Borromean windows of ABCD and its parts, in soft-core wells

Particles move in the three-dimensional continuum at zero total momentum, with H = Σkᵢpᵢ² + gΣxᵢⱼ v(rᵢⱼ), p = −i∇ and v(r) = 4 exp(−(r/0.3)²) − exp(−r²). Here k = ħ²/2m is 1/5 for A, 1 for B, 1/4 for C and 1/2 for D, and x is 1 for AB, 0.32 for AC, 0.5 for AD, 0.52 for BC, 1.2 for BD and 0.5 for CD. For ABC, ABD, ACD, BCD and ABCD, numbered as written, bound the critical g above which H has negative spectrum. Which can be bound while none of their parts is?

Bounds are rounded outwards (lower ones down, upper ones up), which can only narrow a proved window. The table's ratios come from the printed bounds, and are also rounded outwards.

Counting nodes at zero energy shows that p² + gv first binds at g₀ ∈ [3.2572, 3.2573]. So a pair binds at g₀(kᵢ + kⱼ)/x, which is in [3.908, 3.909] for AB, [4.580, 4.581] for AC, [4.560, 4.561] for AD, [7.829, 7.831] for BC, [4.071, 4.072] for BD and [4.885, 4.886] for CD.
If the kinetic energy T is at least Σaᵢⱼpᵢⱼ², with each pᵢⱼ conjugate to rᵢⱼ, then H ≥ 0 for g ≤ g₀ min(a/x). The naive shares (kᵢ + kⱼ)/(number of bodies − 1) drop each pair's overall motion, and Hall and Post's (kᵢ + kⱼ)(mᵢ + mⱼ)/Σm do not. Better still, take a simplex with squared edges Dᵢⱼ, put (Dⱼₗ − Dᵢₗ)/2Dᵢⱼ of each spectator's pₗ into pᵢⱼ, match T whenever pᵢ = −pⱼ and the rest vanish, and tune D until a is nearly proportional to x. Shares and their equations are exact rationals, used unrounded, and decimals of a/x are rounded down. In the other direction, a trial state has negative energy above g = ⟨T⟩/⟨−Σxv⟩.

ABC. For AB, AC and BC, the naive a/x = (3/5, 0.7031, 1.201) gives 1.954, and Hall and Post's (18/25, 1.265, 1.201) gives 2.345. Edges D₁₂ = 35, D₁₃ = 26 and D₂₃ = 45 give p₁₂ = (p₁ − p₂)/2 + (19/70)p₃, p₁₃ = (p₁ − p₃)/2 + (5/26)p₂ and p₂₃ = (p₂ − p₃)/2 − (1/10)p₁. Matching needs
a₁₂ + 0.0947 a₁₃ + (9/25) a₂₃ ≈ 1.2
0.0522 a₁₂ + a₁₃ + (4/25) a₂₃ ≈ 0.45
0.5951 a₁₂ + 0.4793 a₁₃ + a₂₃ ≈ 1.25
so T ≈ 0.9859 p₁₂² + 0.3166 p₁₃² + 0.5115 p₂₃². Now a/x ≥ (0.9858, 0.9895, 0.9837), and nothing binds up to 3.204.

ABD. For AB, AD and BD, the naive a/x = (3/5, 7/10, 5/8) gives 1.954, and Hall and Post's (9/10, 49/40, 15/32) gives only 1.526. Edges D₁₂ = 28, D₁₃ = 24 and D₂₃ = 33 give p₁₂ = (p₁ − p₂)/2 + (9/56)p₃, p₁₃ = (p₁ − p₃)/2 + (5/48)p₂ and p₂₃ = (p₂ − p₃)/2 − (2/33)p₁. Matching needs
a₁₂ + 0.1567 a₁₃ + 0.3143 a₂₃ ≈ 1.2
0.1151 a₁₂ + a₁₃ + 0.1931 a₂₃ ≈ 0.7
0.4365 a₁₂ + 0.3650 a₁₃ + a₂₃ ≈ 1.5
so T ≈ 0.8243 p₁₂² + 0.4142 p₁₃² + 0.9890 p₂₃². Now a/x ≥ (0.8242, 0.8283, 0.8241), and nothing binds up to 2.684.

ACD. For AC, AD and CD, the naive a/x = (0.7031, 7/10, 3/4) gives 2.280, and Hall and Post's (1.150, 0.8909, 9/11) gives 2.664. Edges D₁₂ = 35, D₁₃ = 43 and D₂₃ = 46 give p₁₂ = (p₁ − p₂)/2 + (3/70)p₃, p₁₃ = (p₁ − p₃)/2 + (11/86)p₂ and p₂₃ = (p₂ − p₃)/2 + (2/23)p₁. Matching needs
a₁₂ + 0.1385 a₁₃ + 0.1706 a₂₃ ≈ 0.45
0.2090 a₁₂ + a₁₃ + 0.3445 a₂₃ ≈ 0.7
0.2947 a₁₂ + 0.3943 a₁₃ + a₂₃ ≈ 0.75
so T ≈ 0.3036 p₁₂² + 0.4733 p₁₃² + 0.4739 p₂₃². Now a/x ≥ (0.9488, 0.9465, 0.9478), and nothing binds up to 3.082.

BCD. For BC, BD and CD, the naive a/x = (1.201, 5/8, 3/4) gives 2.035, and Hall and Post's (1.717, 15/28, 9/7) gives only 1.744. Edges D₁₂ = 32, D₁₃ = 28 and D₂₃ = 23 give p₁₂ = (p₁ − p₂)/2 − (5/64)p₃, p₁₃ = (p₁ − p₃)/2 − (9/56)p₂ and p₂₃ = (p₂ − p₃)/2 − (2/23)p₁. Matching needs
a₁₂ + 0.4365 a₁₃ + 0.3445 a₂₃ ≈ 1.25
0.3342 a₁₂ + a₁₃ + 0.1706 a₂₃ ≈ 1.5
0.1780 a₁₂ + 0.1151 a₁₃ + a₂₃ ≈ 0.75
so T ≈ 0.5347 p₁₂² + 1.234 p₁₃² + 0.5128 p₂₃². Now a/x ≥ (1.028, 1.028, 1.025), and nothing binds up to 3.338.

ABCD. For AB, AC, AD, BC, BD and CD, the naive a/x = (2/5, 15/32, 7/15, 0.8012, 5/12, 1/2) gives 1.302, and Hall and Post's (3/5, 1.054, 0.8166, 1.001, 5/16, 3/4) gives only 1.017. Edges D₁₂ = 117, D₁₃ = 86, D₁₄ = 94, D₂₃ = 142, D₂₄ = 137 and D₃₄ = 110 give p₁₂ = (p₁ − p₂)/2 + (28/117)p₃ + (43/234)p₄, p₁₃ = (p₁ − p₃)/2 + (25/172)p₂ + (4/43)p₄, p₁₄ = (p₁ − p₄)/2 + (5/47)p₂ + (6/47)p₃, p₂₃ = (p₂ − p₃)/2 − (31/284)p₁ − (27/284)p₄, p₂₄ = (p₂ − p₄)/2 − (23/274)p₁ − (16/137)p₃ and p₃₄ = (p₃ − p₄)/2 + (2/55)p₁ − (1/44)p₂. Matching needs
a₁₂ + 0.1258 a₁₃ + 0.1549 a₁₄ + 0.3711 a₂₃ + 0.3410 a₂₄ + 0.0035 a₃₄ ≈ 1.2
0.0680 a₁₂ + a₁₃ + 0.1386 a₁₄ + 0.1528 a₂₃ + 0.0011 a₂₄ + 0.2150 a₃₄ ≈ 0.45
0.1000 a₁₂ + 0.1656 a₁₃ + a₁₄ + 0.00020 a₂₃ + 0.1731 a₂₄ + 0.2877 a₃₄ ≈ 0.7
0.5466 a₁₂ + 0.4165 a₁₃ + 0.00045 a₁₄ + a₂₃ + 0.3804 a₂₄ + 0.2732 a₃₄ ≈ 1.25
0.4675 a₁₂ + 0.0027 a₁₃ + 0.3677 a₁₄ + 0.3541 a₂₃ + a₂₄ + 0.2278 a₃₄ ≈ 1.5
0.0031 a₁₂ + 0.3517 a₁₃ + 0.3940 a₁₄ + 0.1640 a₂₃ + 0.1469 a₂₄ + a₃₄ ≈ 0.75
so T ≈ 0.6970 p₁₂² + 0.2231 p₁₃² + 0.3475 p₁₄² + 0.3615 p₂₃² + 0.8380 p₂₄² + 0.3502 p₃₄². Now a/x ≥ (0.6970, 0.6970, 0.6949, 0.6951, 0.6983, 0.7003), and nothing binds up to 2.263.

Sums of correlated Gaussians (their number and time in brackets) give upper bounds. The last column is the critical g relative to the g at which one of the cluster's pairs first binds, so it is at most 1.
cluster | critical g ≥ | ≤, small basis | ≤, large basis | ratio
ABC | 3.204 | 3.859 (8, 0.1 s) | 3.760 (32, 0.4 s) | [0.819, 0.963]
ABD | 2.684 | 3.271 (8, 0.08 s) | 3.210 (32, 0.5 s) | [0.686, 0.822]
ACD | 3.082 | 3.769 (8, 0.08 s) | 3.683 (32, 0.4 s) | [0.675, 0.808]
BCD | 3.338 | 4.031 (8, 0.08 s) | 3.922 (32, 0.4 s) | [0.819, 0.964]
ABCD | 2.263 | 2.918 (10, 0.1 s) | 2.861 (48, 1.3 s) | [0.578, 0.733]
ABC is bound with no bound part for 3.760 < g ≤ 3.908. ABD is bound with no bound part for 3.210 < g ≤ 3.908. ACD is bound with no bound part for 3.683 < g ≤ 4.560. BCD is bound with no bound part for 3.922 < g ≤ 4.071. ABCD has negative spectrum before any pair does, but ABD is only excluded up to 2.684, so which of them binds first is undecided.